The mixture A₅B₃C₂ in a two-dimensional trap, with Coulomb forces

Five bosons A of mass 2, three bosons B of mass 6 and two bosons C of mass 1 move in ℝ², each with p²/2m + ½mx² (ħ = ω = 1). A pair at distance r has V = 0.1/r for AA, V = 0.1/r for AB, V = 0.1/r for AC, V = 0.1/r for BB, V = 0.1/r for BC and V = 0.1/r for CC. E is the ground-state energy.

Bounds, including those on the pairs' levels, are rounded outwards (lower ones down, upper ones up). The gap and its percentage come from the printed numbers.

The total mass is 10 + 18 + 2 = 30. Post's identity makes H − 1 a sum of pair terms ½wp² + ½kr² + V, with k = mm′/30 and w = (m + m′)²/(30mm′). Bazley's projection certifies their levels.
pair | number | k | w | √(wk) | first order | level ≥
AA | 10 | 2/15 | 2/15 | 0.1333 | 0.1333 + 0.1772 | 0.2730
AB | 15 | 2/5 | 8/45 | 0.2667 | 0.2667 + 0.2171 | 0.4517
AC | 10 | 1/15 | 3/20 | 0.1000 | 0.1000 + 0.1447 | 0.2122
BB | 3 | 6/5 | 2/15 | 0.4000 | 0.4000 + 0.3070 | 0.6637
BC | 6 | 1/5 | 49/180 | 0.2333 | 0.2333 + 0.1641 | 0.3759
CC | 1 | 1/30 | 2/15 | 0.06667 | 0.0667 + 0.1253 | 0.1586
So E ≥ 1 + 10 × 0.2730 + 15 × 0.4517 + 10 × 0.2122 + 3 × 0.6637 + 6 × 0.3759 + 0.1586 = 17.0326.

The internal kinetic energy of A₅, B₃ and C₂ can be reshared, since any normalized mix of pᵢ − P/N, pⱼ − P′/N′ and two species' relative momentum is conjugate to r, with P and P′ their total momenta. A share s from N bosons of total mass M gives like pairs w = 4s/M, and n unlike pairs √w = Σ√(s(N − 1)²/Mn) + √((M + M′)²/30MM′n). A gives 0.321 (was 1/3) to AA, 0.615 (was 3/5) to AB and 0.064 (was 1/15) to AC; B gives 0.331 (was 1/3) to AB, 0.601 (was 3/5) to BB and 0.068 (was 1/15) to BC; C gives 0.314 (was 1/3) to AC, 0.622 (was 3/5) to BC and 0.064 (was 1/15) to CC (1.5 s to optimize).
pair | w, rounded down | √(wk) | first order | level ≥
AA | 0.321 × 2/5 ≥ 0.12840 | 0.1308 | 0.1308 + 0.1789 | 0.2711
AB | [√(0.615 × 8/75) + √(0.331 × 2/135) + √(98/10125)]² ≥ 0.18022 | 0.2685 | 0.2685 + 0.2163 | 0.4531
AC | [√(0.064 × 4/25) + √(0.314 × 1/20) + √(3/125)]² ≥ 0.14547 | 0.09848 | 0.0985 + 0.1458 | 0.2110
BB | 0.601 × 2/9 ≥ 0.13355 | 0.4003 | 0.4003 + 0.3069 | 0.6640
BC | [√(0.068 × 1/27) + √(0.622 × 1/12) + √(5/81)]² ≥ 0.27699 | 0.2354 | 0.2354 + 0.1634 | 0.3775
CC | 0.064 × 2 ≥ 0.12800 | 0.06532 | 0.0653 + 0.1266 | 0.1576
Now E ≥ 1 + 10 × 0.2711 + 15 × 0.4531 + 10 × 0.2110 + 3 × 0.6640 + 6 × 0.3775 + 0.1576 = 17.0321.

From above take exp(−½Σar²), with a = 0.074 for AA, 0.29 for AB, 0.034 for AC, 0.87 for BB, 0.16 for BC and 0.011 for CC. A pair has ⟨r²⟩ = R and ⟨1/r⟩ = √(π/R), where R is its resistance in a network of conductances a. Modes within A have stiffness 5 × 0.074 + 3 × 0.29 + 2 × 0.034 = 1.308, within B have stiffness 5 × 0.29 + 3 × 0.87 + 2 × 0.16 = 4.38 and within C have stiffness 5 × 0.034 + 3 × 0.16 + 2 × 0.011 = 0.672. Energies are rounded up.
pair | R | (1/2)a(1/m + 1/m′) | (1/2)kR | ⟨V⟩ | all such pairs
AA | 2/1.308 ≈ 1.529 | 0.0370 | 0.1020 | 0.1434 | 2.8240
AB | (4/5)/1.308 + (2/3)/4.38 + 1/4.601 ≈ 0.9812 | 0.0967 | 0.1963 | 0.1790 | 7.0800
AC | (4/5)/1.308 + (1/2)/0.672 + 1/1.1264 ≈ 2.243 | 0.0255 | 0.0748 | 0.1184 | 2.1870
BB | 2/4.38 ≈ 0.45662 | 0.1450 | 0.2740 | 0.2623 | 2.0439
BC | (2/3)/4.38 + (1/2)/0.672 + 1/1.27535 ≈ 1.6804 | 0.0934 | 0.1681 | 0.1368 | 2.3898
CC | 2/0.672 ≈ 2.9762 | 0.0110 | 0.0497 | 0.1028 | 0.1635
With the centre of mass, E ≤ 17.6882.

So 17.0326 ≤ E ≤ 17.6882. The gap 0.6556 is 9.4% of the trial state's Σ|⟨V⟩| = 7.01, and resharing left a wider one, 0.6561, with its rounded shares and levels. Gaussians of the unrounded widths overshoot the reshared levels by totals of 0.1629 for AA, 0.2106 for AB, 0.1462 for AC, 0.0556 for BB, 0.0589 for BC and 0.0164 for CC, leaving 0.0055 for the trial state's extra kinetic energy and rounding.

Scaling every V gives:
V for AB | A's share to AB | Post | reshared | upper
0.02/r | 0.621 | 11.623 | 11.625 | 11.663
0.4/r | 0.585 | 30.733 | 30.733 | 35.441